Stark shift of 3-cyanopyridine at 15 kV/cm

Treat 3-cyanopyridine (SMILES N#Cc1cccnc1) as a rigid rotor with principal axes a, b and c, ignoring nuclear spin. Its calculated dipole (B3LYP/def2-SVPD) is 3.43 D along the a axis and 2.06 D along the b axis. With no angular momentum about the field, a state is a function of the field's direction n = (x, y, z) in the frame (a, b, c). In GHz, with its rounded rotational constants, a coupling of 0.5034 per D·kV/cm and L = −i n×∇ on the unit sphere,

H = 5.82 L_x² + 1.56 L_y² + 1.23 L_z² − 25.9x − 15.6y.

Bound its lowest eigenvalue E, and how well 15 kV/cm orients the dipole. All claims are about this model, not about experiment.

Bounds, including derived ones and any figure marked "at least", are rounded outwards (lower ones down, upper ones up), and the field term's minimum is rounded down. Gaps and percentages come from the printed bounds.

The field term alone gives E ≥ −30.2353. To use the kinetic energy, take Barta's bound E ≥ min Hψ/ψ with ψ = exp(k·n). The linear part of this local energy is (2.79k_x − 25.9)x + (7.05k_y − 15.6)y, when k_z = 0, and the rest is −5.82(n×k)_x² − 1.56(n×k)_y² − 1.23(n×k)_z². Cancelling the linear part, with k ≈ (9.28, 2.21, 0), proves E ≥ −163, worse than before. The better choice k = (2.2, 0.94, 0) has

Hψ/ψ ≈ −19.762x − 8.973y − 1.087x² + 5.087xy − 5.953y² − 12.693z².

Add 12.7(x² + y² + z² − 1), which is zero, and complete the squares:

11.61(x + 0.219y − 0.8508)² + 6.19(y − 0.3752)² + 0.007048z² − 21.978.

Done in exact fractions, this gives E ≥ −21.98.

From above, k = (2.7, 1.13, 0) has |⟨n⟩| = coth 2|k| − 1/(2|k|) = 0.8291888, with |k| = 2.926927, and energy (0.8291888/2.926927)(1.395·2.7² + 3.525·1.13² − 25.9·2.7 − 15.6·1.13). Hence E ≤ −20.648.

For a convergent ladder, keep the spherical harmonics up to J, and within the rest replace the field term by its minimum, about −30.2353. That lowers H and leaves only shell J + 1 coupled; higher shells lie above 1.23(J + 2)(J + 3) − 30.2353. At J = 0 the coupled levels solve E = −25.9²/[3(−27.45 − E)] − 15.6²/[3(−23.19 − E)], the rest of shell 1 lies at −22.86, and the bound is the least of all these.

J | lower | Ritz (upper) | gap/|E| | time
0 | −36 | 0 | 174% | 4 ms
1 | −31 | −15 | 77% | 6 ms
2 | −24.0 | −19.7 | 21% | 6 ms
3 | −20.91 | −20.57 | 1.6% | 5 ms
4 | −20.711 | −20.693 | 0.087% | 7 ms
5 | −20.70314 | −20.70253 | 0.0029% | 9 ms
6 | −20.702926 | −20.702911 | 7.2×10⁻⁵% | 10 ms
7 | −20.702922 | −20.702921 | 4.8×10⁻⁶% | 10 ms

So the exponentials miss E by 6.2% from below and 0.27% from above, and the ladder passes them at J = 3 and J = 4. Second-order perturbation theory, −(25.9²/2.79 + 15.6²/7.05)/3 = −91.7, is too low by at least 70. Harmonic libration about the field, with quanta 8.624 and 12.76, gives half their sum less 30.2353, or −19.54, too high by at least 1.1. Taken alone, the dipole along a gives [−18.118, −18.117] and the dipole along b gives [−7.1355, −7.1354]; their sum is too low by at least 4.5.

E is concave in the field, and its slope against the relative field is −√(25.9² + 15.6²)⟨cos⟩, for the angle between dipole and field. At 14.85 and 15.15 kV/cm it is at least −20.45421 and −20.95191, against at most −20.70292 midway. So (−20.45421 + 20.70292)/0.01 ≤ √(25.9² + 15.6²)⟨cos⟩ ≤ (−20.70292 + 20.95191)/0.01, and for 3-cyanopyridine ⟨cos⟩ lies in [0.82258, 0.82351]. The last Ritz state has ⟨n⟩ = (0.765, 0.324, 0), uncertified, for a dipole along (0.857, 0.516, 0). The next eigenvalue of this H, 2.79 above E without a field, lies in [−10.02108, −10.02106] by the last row's matrices, which is 10.6818 to 10.6819 above it.

Gaps and ratios use the printed bounds unless stated. Intermediate decimals and uncertified values are each rounded from full precision. The comparisons with E use the table's best bounds, which are tighter than the worked exponentials'.